The monomer–dimer gas on the simple cubic lattice with third neighbours

The infinite simple cubic lattice with third neighbours has a site at each integer (r₁,r₂,r₃). Bonds join sites that differ by (1,0,0), (0,1,0), (0,0,1), (1,−1,−1), (1,−1,1), (1,1,−1) or (1,1,1). Dimers cover bonds, no two sharing a site, with activity z = 1. Bound the pressure p = lim (ln Z)/N per site.

Bounds are rounded outwards (lower ones down, upper ones up), and the gaps between them come from the printed numbers.

By Heilmann–Lieb the matching polynomial's roots are real, with squares x ≤ 4(14 − 1) = 52. So p is the mean of g(x) = ½ ln(1 + x), whose derivatives alternate in sign. By Godsil, ⟨xᵏ⟩ counts closed walks of length 2k on the tree of self-avoiding paths.

From any site, the paths of 1, 2, … steps number 14, 182, 2366, 30206, and the closed walks of 2, 4, … steps 14, 14² + 14×13 = 378, 14³ + 2×14×182 + 14×13² + 2366 = 12572, then 464290 and 18263844.
With 69 rings of 4 bonds per cell, the mean first departs from that on the tree of all non-reversing paths at k = 4: 464842 − 8×69 = 464290.

For k = 0, 1, …, the moments mₖ = ⟨xᵏ⟩ begin 1, 14, 378, 12572, 464290, 18263844, 749420652, 31693298952. The means of (52 − x)xᵏ begin 38, 350, 7084, 189454, 5879236, 200299236.

A Gauss, Radau or Lobatto rule replaces the spectrum by a few weighted nodes with the same moments up to order K, fixing none, one or both ends of x's range as nodes. The others are the roots of a polynomial that is orthogonal under the weight which vanishes at those ends. The rule integrates a Hermite interpolant of g, whose remainder has one sign, so rules with a node at 0 give lower bounds and the others upper bounds.
K = 1: Lobatto gives (19/26) g(0) + (7/26) g(52), so p ≥ 0.534.
   Gauss gives g(14), so p ≤ 1.355.
K = 2: Radau gives (13/27) g(0) + (14/27) g(27), so p ≥ 0.863.
   Radau gives (722/813) g(175/19) + (91/813) g(52) ≈ 1.032 + 0.222, so p ≤ 1.254.
K = 3: Lobatto gives (403/1012) g(0) + 0.54447 g(506/25) + (91/1588) g(52) ≈ 0 + 0.8319 + 0.1138, so p ≥ 0.945.
   Gauss, from the roots of x² − 40x + 182, gives 0.7032 g(20 − √218) + 0.2968 g(20 + √218) ≈ 0.6435 + 0.5308, so p ≤ 1.175.
K = 4: Radau, from the roots of 1183x² − 62423x + 623087, gives 0.3151 g(0) + 0.4988 g(13.37) + 0.1861 g(39.40) ≈ 0 + 0.6647 + 0.3442, so p ≥ 1.008.
   Radau, from the roots of 36673x² − 1179963x + 4031461, gives 0.61746 g(3.886) + 0.34969 g(28.29) + 0.032851 g(52) ≈ 0.4898 + 0.5905 + 0.0652, so p ≤ 1.146.
K = 5: Lobatto, from the roots of x² − 44.38x + 356.9, gives 0.27557 g(0) + 0.46717 g(10.55) + 0.23699 g(33.83) + 0.020268 g(52) ≈ 0 + 0.5715 + 0.4207 + 0.0402, so p ≥ 1.032.
   Gauss, from the roots of 1374373x³ − 90105834x² + 1427271837x − 3200417822, gives 0.5187 g(2.676) + 0.35647 g(20.560) + 0.1248 g(42.33) ≈ 0.3376 + 0.5473 + 0.2352, so p ≤ 1.121.

Gaps are relative to the last row's midpoint, p ≈ 1.08.
K | p ≥ | p ≤ | gap/p
6 | 1.052 | 1.110 | 5.4%
7 | 1.061 | 1.099 | 3.5%
These rules and 7 exact moments took 2 s. The Mayer series begins 7 − 189/2 + 6286/3 − 232145/4 ≈ −56028, with growing terms. Over a range of z, K = 7 gives:
z | p ≥ | p ≤
1/4 | 0.6005 | 0.6042
1/2 | 0.819 | 0.834
1 | 1.061 | 1.099
2 | 1.317 | 1.395
4 | 1.581 | 1.712
10 | 1.937 | 2.150

The covered share of the sites is ρ = ⟨zx/(1 + zx)⟩. Its derivatives in x alternate too, and the rules without the top node are Padé approximants. These are the first few.
ρ ≤ 14z/(1 + 14z) ≤ 0.9334
ρ ≥ 14z/(1 + 27z) = 0.5000
ρ ≤ (14z + 182z²)/(1 + 40z + 182z²) ≤ 0.8790
ρ ≥ (16562z + 426748z²)/(1183 + 62423z + 623087z²) ≥ 0.6455
K = 7 gives 0.722 ≤ ρ ≤ 0.814. The Bethe approximation, which ignores rings, gives p ≈ 1.0805, and that is not excluded by the bounds. As z → ∞, the upper rule for ½⟨ln x⟩ puts the entropy of close-packed dimers at most 0.9849 per site, where the Brègman–Kahn–Lovász bound ln(14!)/28 is 0.8997.